A Peierls distortion of the Hubbard model on the dimerized chain at n = 1/4

Spin-½ electrons move on an infinite one-dimensional lattice with sites A, B, C and D in each cell. Each cell's bonds, with the far end's cell offset in brackets, are of two types:
  α (strong): A–B, C–D, with t = 1
  β (weak): B–C, D–A(1), with t = 0.8
Each site has two bonds.

  H = −Σ_bonds t T_ij + Σ_sites U d_i,

with T_ij = Σ_σ (c†_iσ c_jσ + h.c.), n_i = n_i↑ + n_i↓ and d_i = n_i↑ n_i↓. Here U = 4. There are n = 1/4 electrons per site, or 1 per cell, and e is the ground-state energy per site. A static distortion multiplies t by 1 + u on A–B, and by 1 − u on C–D, at an elastic cost Ku² per site, with |u| ≤ 1. For which K does the minimum of Φ = e(u) + Ku² provably lie at u ≠ 0, and where?

Bounds on e, Φ and |u| are rounded outwards (lower ones down, upper ones up), and the limits on K down; a tiny safety margin can shift even round values. Gaps come from the printed numbers.

Lower bounds come from Anderson's argument. In a symmetry-averaged state equivalent terms have equal means, so one cell of H − μ Σ n_i has the same mean as any cluster operator h with the same total coefficient for each type of term. That mean is at least the lowest level of h over all particle numbers. All sites are equivalent. At u ≠ 0 only the symmetries that keep the distortion count, so some types split. The coefficients are optimized on the sites A0 B0 C0 D0, and then on D0 A1 B1 C1 D1 A2 B2 C2, there with T_ij and S_i·S_j allowed on further pairs (S_i the spin at i), in 6 s a point. Sites are named by position, so B1 is site B of cell 1. Upper bounds are from matrix-product states of bond dimension up to 56. The gap between the two is given relative to the energy 0.4155 that the undistorted trial state gains over uncorrelated sites, filled at random so as to minimize just the on-site terms. These have energy 0.

At u = 0, with sites numbered from 1 as listed, the coefficients on four sites, at μ = −1.37, round to
  h = −2(T_12 + T_34)/2 − 1.6 T_23 + 8(d_1 + d_4)/2 + 8(d_2 + d_3)/2 + 1.14(n_1 + n_4)/2 + 4.34(n_2 + n_3)/2.
With 0, 1, 2, … electrons the lowest levels are about 0.00, −0.430, −0.413, 0.55, 2.81, 7.17, 12.02, 18.90, 26.96. The proved minimum gives e ≥ [−0.4301 − 1.37]/4 ≥ −0.4501.

At u = 0.5, the coefficients on four sites, at μ = −1.55, round to
  h = −1.5 T_12 − 0.5 T_34 − 1.6 T_23 + 4 d_1 + 4 d_2 + 4 d_3 + 4 d_4 + 1.11 n_1 + 1.99 n_2 + 2.99 n_3 + 0.11 n_4.
The levels are about 0.00, −0.393, −0.385, 0.46, 3.33, 7.57, 12.61, 19.93, 28.40. The proved minimum gives e ≥ [−0.3935 − 1.55]/4 ≥ −0.4859.

The table's other lower bounds, including all those on 8 sites, come from separate certificates that are not shown. Unless stated otherwise, what follows uses the better lower bound in each row.
u | lower bound, 4 sites | lower bound, 8 sites | upper bound | gap
0 | −0.4501 | −0.4270 | −0.4155 | 2.8%
0.1 | −0.4516 | −0.4288 | – | –
0.2 | −0.4562 | −0.4343 | −0.4257 | 2.1%
0.3 | −0.4637 | −0.4433 | −0.4370 | 1.5%
0.4 | −0.4737 | −0.4555 | −0.4513 | 1.0%
0.5 | −0.4859 | −0.4705 | −0.4680 | 0.60%
0.6 | −0.5001 | −0.4878 | −0.4863 | 0.36%
0.8 | −0.5329 | −0.5270 | −0.5267 | 0.072%
1 | −0.5703 | −0.5702 | – | –

The lattice distorts if some trial state has Φ below the lower bound at u = 0:
  u = 0.2: −0.4257 is too high
  u = 0.3: (−0.4270 + 0.4370)/0.3² proves it for K < 0.111
  u = 0.4: (−0.4270 + 0.4513)/0.4² proves it for K < 0.151
  u = 0.5: (−0.4270 + 0.4680)/0.5² proves it for K < 0.164
  u = 0.6: (−0.4270 + 0.4863)/0.6² proves it for K < 0.164
  u = 0.8: (−0.4270 + 0.5267)/0.8² proves it for K < 0.155
So u ≠ 0 for every K < 0.164. The bound from four sites would reach K < 0.119. If the trial energy at u = 0 were exact, the limit would be 0.255.

A symmetry reverses u, and e is concave in u since H is linear in it. So between grid points e lies above the chords of the lower bounds. At K = 0.13 the best trial state has Φ ≤ −0.5267 + 0.13 × 0.8² ≤ −0.4435.
range of u | slope of the chord | Φ is at least | verdict
0 to 0.1 | −0.018 | −0.4277 | excluded
0.1 to 0.2 | −0.055 | −0.4291 | excluded
0.2 to 0.3 | −0.09 | −0.4316 | excluded
0.3 to 0.4 | −0.122 | −0.4347 | excluded
0.4 to 0.5 | −0.15 | −0.4380 | excluded
0.5 to 0.6 | −0.173 | −0.4410 | excluded
0.6 to 0.8 | −0.196 | −0.4441 | possible
0.8 to 1 | −0.216 | −0.4440 | possible
Solving for the crossings, and rounding outwards, leaves 0.68 ≤ |u| ≤ 0.89.

At K = 0.091, u = 0.8 gives Φ ≤ −0.4684, which leaves 0.79 ≤ |u| ≤ 1. At K = 0.3, u = 0 gives Φ ≤ −0.4155, which leaves |u| ≤ 0.32. At K = 0.8, u = 0 gives Φ ≤ −0.4155, which leaves |u| ≤ 0.14.